Torsional levels of 1,2-difluoroethane

Let φ be the F–C–C–F dihedral angle of 1,2-difluoroethane (SMILES FCCF). In cm⁻¹, on 2π-periodic functions,

H = −(d/dφ)F(d/dφ) + V, F = 2.08 + 0.31 cos φ + 0.18 cos 2φ,
V = 929 + 508 cos φ + 603 cos 2φ + 745 cos 3φ + 29 cos 4φ.

V was fitted to MP2/def2-TZVPP energies along a relaxed scan (rms error 3 cm⁻¹), and F to the inverse reduced moment of inertia; the rounded numbers define H. Let E₀ < E₁ < … be the levels whose states are even in φ. Bound the ground level E₀ and the spacings above it, and find what they prove about the shape of 1,2-difluoroethane. All claims are about this model, not about experiment.

Bounds, including derived ones, the tabulated min U and any figure marked "at least" or "at most", are rounded outwards (lower ones down, upper ones up). Percentages come from the printed numbers.

Between 0° and 180°, V peaks at 0° (2814.0) and 126° (1129.2). The well at 70° has V = 0.64 and V″ = 7376.4, so its harmonic quantum is √(2·2.0467·7376.4) = 173.77 and its harmonic ground level 87.53. The well at 180° has V = 308.00 and V″ = 4337.0, so its harmonic quantum is √(2·1.9500·4337.0) = 130.05 and its harmonic ground level 373.03.

For any S(φ), Barta's inequality with exp S gives E₀ ≥ min U, where U = V − (FS′)′ − FS′². A cosine series S makes U a polynomial in cos φ, whose minimum is checked by Sturm's theorem.

S = 10.4 cos φ − 7.77 cos 2φ gives U ≈ 595.3 + 816.6 cos φ + 633.5 cos 2φ + 446.1 cos 3φ + 254.4 cos 4φ + 4.2 cos 5φ + 10.9 cos 6φ, with the minima 56.6 at 70° and 57.8 at 144°.

S = 5.155 cos φ − 6.894 cos 2φ − 2.401 cos 3φ gives a U with the minima 85.15 at 65°, 85.18 at 77° and 286 at 180°.

S = 8.76 cos φ − 9.5953 cos 2φ − 1.3492 cos 3φ − 0.4208 cos 4φ gives a U with the minima 85.673 at 64°, 85.669 at 77° and 85.670 at 146°.

cosines in S | best min U found | distance to the upper bound 86.409959, relative to the zero-point energy 85.8 | time
1 | 0.6 | 100% | 60 ms
2 | 56.5 | 35% | 100 ms
3 | 85.1 | 1.5% | 200 ms
4 | 85.66 | 0.87% | 200 ms
6 | 86.367 | 0.050% | 400 ms
8 | 86.4065 | 0.0040% | 600 ms
12 | 86.409911 | 5.6×10⁻⁵% | 1.2 s

Excited levels need another argument. Keep cos mφ for m ≤ M. Within the omitted waves H ≥ 1.83m², and only the first 4 of them couple back, so a finite matrix bounds every level from below. That floor passes E₂ only from m ≈ √(371.6/1.83) = 14.2. The upper ends are Ritz values, and the results after this table use M = 36.

M | E₀ | E₂ | time
6 | [−278, 170] | [47, 499] | 6 ms
12 | [−62, 92] | [198, 373] | 10 ms
18 | [86.30, 86.46] | [294, 372] | 20 ms
24 | [86.40938, 86.41031] | [371.622466, 371.622482] | 20 ms
30 | [86.409957, 86.409959] | [371.622475, 371.622476] | 30 ms
36 | [86.409958, 86.409959] | [371.622475, 371.622476] | 30 ms

In this table Barta's bound with 4 cosines is passed at M = 18. The lowest harmonic level, 87.53, is too high by at least 1.1.

With E₁ in [254.6378, 254.6379], the spacing E₁ − E₀ is 168.22 to 168.23. The same truncation works in the other sector, where the bounds are subtracted before rounding. Among sin mφ, the lowest level is at most 4×10⁻⁹ above E₀. E₀ is about 1042.8 below the lowest peak, at 126°.

Which levels belong to the well at 180°? A Ritz vector's residual, over the certified distance to the neighbouring levels, bounds the error in any probability (Davis–Kahan), here by 4×10⁻⁵. The weights from 126° to 180°, with its symmetric images, are:

level | energy | weight
E₀ | [86.409958, 86.409959] | ≤ 0.001
E₁ | [254.6378, 254.6379] | ≤ 0.001
E₂ | [371.622475, 371.622476] | ≥ 0.999

So E₂ is the first of these levels to lie mostly in that range, and it is below the well's rim, 1129.2. That conformer of 1,2-difluoroethane is 285.21 to 285.22 cm⁻¹ above the ground level. Against the well at 70°, the minima alone would say 307.36, and the harmonic levels 285.50.

Gaps and ratios use the printed bounds unless stated. Intermediate decimals and uncertified values are each rounded from full precision, but the harmonic levels and the differences between wells use the printed ones.